Frustrating spins 1 on a triangulated polyhedron with 8 vertices

All 8 sites have spin s = 1. H = Σ J Sᵢ·Sⱼ over 18 bonds:
J = 3 on 1–2, 5–6
J = 2 on 2–3, 2–4, 2–7, 2–8, 3–5, 4–5, 5–7, 5–8
J = x on 1–7, 1–8, 3–4, 3–8, 4–7, 6–7, 6–8, 7–8
As x rises from 0, bound the first point x* at which the ground state's total spin changes.

Bounds are rounded outwards (lower ones down, upper ones up), and the intercepts and slopes of the states' lines are rounded up. Percentages come from the printed bounds.

Write H = A + xB. For x ≤ 0, Lieb–Mattis applies to the sublattices {1,3,4,6,7,8} and {2,5}, of spins 6×1 = 6 and 2×1 = 2, so S = 4. Let E be the lowest energy with S = 4, and F that of the other 8 sectors. Certified diagonalization (<0.1 s) gives, at x = 0:
S | multiplets | energy ≥ | slope ⟨B⟩ ≤
0 | 91 | −14.001 | −2.440
1 | 232 | −17.831 | 1.322
2 | 280 | −21.147 | 3.652
3 | 238 | −23.988 | 5.814
4 | 154 | −26.436 | 7.891
5 | 76 | −16.976 | 7.931
6 | 28 | −5.762 | 7.955
7 | 7 | 7.255 | 7.980
The one sector left out has energy ≥ 21.999.

Split B into solvable pieces, with S(…) summing spins:
  0.5 S₇·S(1,4,6) ≥ −0.5×1×(3 + 1) = −2; likewise S₈·S(1,3,6)
  0.25 S(1,7,8)² ≥ 0; likewise S(6,7,8)²
  0.5 S₃·S(4,8) ≥ −0.5×1×(2 + 1) = −1.5; likewise S₄·S(3,7)
Pairs in several pieces get their full J: 2×0.5 = 1 on 1–7, 3–4, 3–8, 7–8 (and pairs equivalent by symmetry). Subtract the squares' s(s+1) terms, 1.5×2 = 3. So B ≥ −2×2 − 2×1.5 − 3 = −10. By Weyl, F ≥ −23.988 − 10x while E's state at x = 0 gives E ≤ −26.435 + 7.891x, so x* ≥ 2.447/17.891 ≥ 0.136.

E and F are concave, so they lie above their chords and below their states' lines ⟨A⟩ + x⟨B⟩. The spin holds while one of E's lines is under F's chords, and has changed once one of F's lines is under E's chords. A coarse scan first finds the spin changed at x = 1, so start there.
x = 1: E ≥ −18.566 with line −26.411 + 7.847x, and F ≥ −20.482 (S = 2) with line −18.675 − 1.806x.
  −26.411 + 7.847x minus F's chord is −2.423 at 0 and 1.918 at 1, so x* ≥ 1×2.423/4.341 ≥ 0.55.
  −18.675 − 1.806x minus E's chord is 7.761 at 0 and −1.915 at 1, so x* ≤ 1×7.761/9.676 ≤ 0.81.
x = 0.7: E ≥ −20.922 with line −26.425 + 7.863x, and F ≥ −20.782 (S = 3) with line −22.517 + 2.48x.
  [0, 0.7] is safe: at worst, at 0.7, −20.920 < −20.782.
  −26.425 + 7.863x minus F's chord is −0.1389 at 0.7 and 1.92 at 1, so x* ≥ 0.7 + 0.3×0.1389/2.0589 ≥ 0.7202.
  −22.517 + 2.48x minus E's chord is 0.141 at 0.7 and −1.471 at 1, so x* ≤ 0.7 + 0.3×0.141/1.612 ≤ 0.7263.
x = 0.73: E ≥ −20.6858 with line −26.4244 + 7.8614x, and F ≥ −20.7072 (S = 3) with line −22.5169 + 2.4792x.
  −26.4244 + 7.8614x minus F's chord is −0.13942 at 0.7 and 0.021622 at 0.73, so x* ≥ 0.7 + 0.03×0.13942/0.161042 ≥ 0.7259.
  −22.5169 + 2.4792x minus E's chord is 0.14054 at 0.7 and −0.021284 at 0.73, so x* ≤ 0.7 + 0.03×0.14054/0.161824 ≤ 0.7261.

So 0.7259 ≤ x* ≤ 0.7261. The width is 0.028% of the lower end, and Weyl's bound reached 19% of that end. To first order in x, S = 3 would cross at (−23.988 + 26.436)/(7.891 − 5.814) ≈ 1.18. Classical spins start to cant near 0.739. Further diagonalization finds a ground state with S = 3 at x = 0.728; S = 2 at x = 1; S = 0 at x = 2, 3, 4 and 6; S = 1 at x = 10 and 20.